Bounds without integrals for a well with exponential walls

(a) A particle on the line has H = −d²/dx² + V with V = 4e^(−2x) + e^(2x) (ħ²/2m = 1). E₀ is its lowest energy. Enclose E₀ between the extremes of local energies.
(b) As in (a), with V = 4e^(−2x) + 4e^(2x).
(c) As in (a), with V = 4e^(−2x) + 9e^(2x).

(a) Put y = e^(−x) > 0, so that y′ = −y and V = 4y² + 1/y².

The positive function φ = exp(−∫W dx) has the local energy U = Hφ/φ = V + W′ − W². Barta's inequality gives E₀ ≥ inf U. If φ has finite energy, its energy is an average of U, so E₀ ≤ sup U too.

With W = ay, U = (4 − a²)y² − ay + 1/y², and inf U is largest near a = −0.707. For W = −y,
  W′ = y and W² = y²
  U = 3y² + y + 1/y²
  y²(U − 4) = 3y⁴ + y³ − 4y² + 1 = (y − 2/3)²(3y² + 5y + 8/9) + (4/9)(y − 7/6)² ≥ 0
so E₀ ≥ 4.

With W = by + a/y, U = (4 − b²)y² − by − 2ab + a/y + (1 − a²)/y², and inf U is largest near a = 1.00 and b = −2.00. For W = 1/y − 2y,
  W′ = 2y + 1/y and W² = 4y² − 4 + 1/y²
  U = 2y + 4 + 1/y
  y(U − 34/5) = 2y² − 14y/5 + 1 = 2(y − 7/10)² + 1/50 ≥ 0
so E₀ ≥ 34/5 = 6.8.

The same form can make sup U small instead. For W = 13/(12y) − 13y/6,
  W′ = 13y/6 + 13/(12y) and W² = 169y²/36 − 169/36 + 169/(144y²)
  U = −25y²/36 + 13y/6 + 169/36 + 13/(12y) − 25/(144y²)
  y²(177/25 − U) = 25y⁴/36 − 13y³/6 + 2147y²/900 − 13y/12 + 25/144 = (25/36)(y² − 39y/25 + 1/2)² + y²/900 ≥ 0
so E₀ ≤ 177/25 = 7.08. Here W runs from −∞ to ∞, so φ decays at both ends.

So 6.800 ≤ E₀ ≤ 7.080, a gap of 9.2% of the zero-point energy (3.06). Numerically (uncertified) E₀ ≈ 7.0606. On the same scale the lower bounds 4.000 and 6.800 miss it by 100% and 8.5%, and the upper by 0.63%.

(b) Put y = e^(−x) > 0, so that y′ = −y and V = 4y² + 4/y².

With W = a/y, U = 4y² + a/y + (4 − a²)/y², and inf U is largest near a = 0.500. For W = 1/y,
  W′ = 1/y and W² = 1/y²
  U = 4y² + 1/y + 3/y²
  y²(U − 63/8) = 4y⁴ − 63y²/8 + y + 3 = (y − 1)²(4y² + 8y + 1) + (25/8)(y − 4/5)² ≥ 0
so E₀ ≥ 63/8 = 7.875.

With W = by + a/y, U = (4 − b²)y² − by − 2ab + a/y + (4 − a²)/y², and inf U is largest near a = 2.00 and b = −2.00. For W = 2/y − 2y,
  W′ = 2y + 2/y and W² = 4y² − 8 + 4/y²
  U = 2y + 8 + 2/y
  y(U − 12) = 2y² − 4y + 2 = 2(y − 1)² ≥ 0
so E₀ ≥ 12.

The same form can make sup U small instead. For W = 17/(8y) − 17y/8,
  W′ = 17y/8 + 17/(8y) and W² = 289y²/64 − 289/32 + 289/(64y²)
  U = −33y²/64 + 17y/8 + 289/32 + 17/(8y) − 33/(64y²)
  y²(3063/250 − U) = 33y⁴/64 − 17y³/8 + 12883y²/4000 − 17y/8 + 33/64 = (33/64)(y² − 68y/33 + 1)² + 7y²/66000 ≥ 0
so E₀ ≤ 3063/250 = 12.252. Here W runs from −∞ to ∞, so φ decays at both ends.

So 12.000 ≤ E₀ ≤ 12.252, a gap of 5.9% of the zero-point energy (4.24). Numerically (uncertified) E₀ ≈ 12.2367. On the same scale the lower bounds 7.875 and 12.000 miss it by 103% and 5.6%, and the upper by 0.36%.

(c) Put y = e^(−x) > 0, so that y′ = −y and V = 4y² + 9/y².

With W = a/y, U = 4y² + a/y + (9 − a²)/y², and inf U is largest near a = 0.612. For W = 1/y,
  W′ = 1/y and W² = 1/y²
  U = 4y² + 1/y + 8/y²
  y²(U − 12) = 4y⁴ − 12y² + y + 8 = y(y − 5/4)²(4y + 10) + (27/4)(y − 13/12)² + 5/64 ≥ 0
so E₀ ≥ 12.

With W = by + a/y, U = (4 − b²)y² − by − 2ab + a/y + (9 − a²)/y², and inf U is largest near a = 3.00 and b = −2.00. For W = 3/y − 2y,
  W′ = 2y + 3/y and W² = 4y² − 12 + 9/y²
  U = 2y + 12 + 3/y
  y(U − 135/8) = 2y² − 39y/8 + 3 = 2(y − 39/32)² + 15/512 ≥ 0
so E₀ ≥ 135/8 = 16.875.

The same form can make sup U small instead. For W = 63/(20y) − 21y/10,
  W′ = 21y/10 + 63/(20y) and W² = 441y²/100 − 1323/100 + 3969/(400y²)
  U = −41y²/100 + 21y/10 + 1323/100 + 63/(20y) − 369/(400y²)
  y²(343/20 − U) = 41y⁴/100 − 21y³/10 + 98y²/25 − 63y/20 + 369/400 = (41/100)(y² − 105y/41 + 3/2)² + y²/1025 ≥ 0
so E₀ ≤ 343/20 = 17.15. Here W runs from −∞ to ∞, so φ decays at both ends.

So 16.875 ≤ E₀ ≤ 17.150, a gap of 5.4% of the zero-point energy (5.14). Numerically (uncertified) E₀ ≈ 17.1378. On the same scale the lower bounds 12.000 and 16.875 miss it by 100% and 5.1%, and the upper by 0.24%.